A particle in a convex heptagon

The vertices are A(0, 0), B(4, 0), C(7, 2), D(7, 4), E(4, 5), F(2, 5) and G(1, 3). Bound the lowest eigenvalue λ of the continuum −∇² with hard walls.

Bounds are rounded outwards (lower ones down, upper ones up), and mean energies are rounded up. Gaps and errors come from the printed bounds.

Each side has a linear function d that vanishes on it, and a point's distance from it is d/|∇d|.

side | function | length | value at (4, 3) | length/distance
AB | d₁ = y | 4 | 3 | 4/3
BC | d₂ = 3y + 8 − 2x | √13 | 9 | 13/9
CD | d₃ = 7 − x | 2 | 3 | 2/3
DE | d₄ = 19 − x − 3y | √10 | 6 | 5/3
EF | d₅ = 5 − y | 2 | 2 | 1
FG | d₆ = 2x + 1 − y | √5 | 6 | 5/6
GA | d₇ = 3x − y | √10 | 9 | 10/9

The area is S = 26, the perimeter P = 20.166, and the last column adds up to Q = 8.055556. As d₂ + 2d₅ + d₆ = 19, the inradius is R ≤ 19/(√13 + 2 + √5) ≤ 2.423. With j = 2.4048255… the first zero of J₀, the classical inequalities for convex regions give:

name | inequality | bound
Hersch | λ ≥ (π/2R)² | 0.4202
Makai | λ ≥ (πP/4S)² | 0.3710
Faber–Krahn | λ ≥ πj²/S | 0.6987
Pólya–Szegő | λ ≤ j²Q/2S | 0.8959
Pólya | λ ≤ (πP/2S)² | 1.485

Next, |∇ψ|² = (1/10)(∂xψ + 3∂yψ)² + (1/10)(3∂xψ − ∂yψ)². The longest chords in these directions are (5/3)×(1, 3) (between F and (1/3, 0)) and (13/7)×(3, −1) (between C and (10/7, 27/7)). On a chord t×v, the squared derivative along v costs at least π²/t², so λ ≥ π²(9/250 + 49/1690) ≥ 0.6414.

Barta's bound is the infimum of −∇²φ/φ for a positive φ. With φ = d₁^0.7 d₂^0.3 d₃^0.8 d₄^0.5 d₅^0.5 d₆^0.1 d₇^0.9 that ratio is

0.21/d₁² + 2.73/d₂² + 0.16/d₃² + 2.5/d₄² + 0.25/d₅² + 0.45/d₆² + 0.9/d₇² − 1.26/(d₁d₂) + 2.1/(d₁d₄) + 0.7/(d₁d₅) + 0.14/(d₁d₆) + 1.26/(d₁d₇) − 0.96/(d₂d₃) + 2.1/(d₂d₄) + 0.9/(d₂d₅) + 0.42/(d₂d₆) + 4.86/(d₂d₇) − 0.8/(d₃d₄) + 0.32/(d₃d₆) + 4.32/(d₃d₇) − 1.5/(d₄d₅) − 0.1/(d₄d₆) − 0.1/(d₅d₆) − 0.9/(d₅d₇) − 1.26/(d₆d₇).

Exact Bernstein coefficients on 16 triangles show it to be at least 0.513. At (3.7, 3), where d = (3, 9.6, 3.3, 6.3, 2, 5.4, 8.1), it is 0.5142. This bound is below Faber–Krahn's.

Crouzeix–Raviart elements prove λ₂ ≥ 1.65, so Temple's bound is mean − variance/(1.65 − mean). The trial states are d₁d₂d₃d₄d₅d₆d₇ times a polynomial. The mean energy and variance below belong to the polynomial that is best for Temple, and Rayleigh's upper bound has its own.

degree | terms | mean | variance | Temple | Rayleigh | gap/Rayleigh | time
0 | 1 | 0.9216 | 0.6328 | 0.0528 | 0.9216 | 94% | 9 ms
1 | 3 | 0.9134 | 0.52433 | 0.2015 | 0.8736 | 77% | 10 ms
2 | 6 | 0.8785 | 0.4706 | 0.2685 | 0.8188 | 67% | 10 ms
4 | 15 | 0.8929 | 0.4057 | 0.3570 | 0.7956 | 55% | 20 ms
6 | 28 | 0.9161 | 0.347 | 0.4432 | 0.7869 | 44% | 30 ms
8 | 45 | 0.9298 | 0.30915 | 0.5005 | 0.7836 | 36% | 70 ms

Lehmann–Goerisch with 911 quintic finite-element functions gives 0.7800807 ≤ λ ≤ 0.7800814. Measured from the latter, Temple's error at degree 8 is about 79 times Rayleigh's. At G, with 171.9°, ψ grows as r^1.05, but these polynomials as r².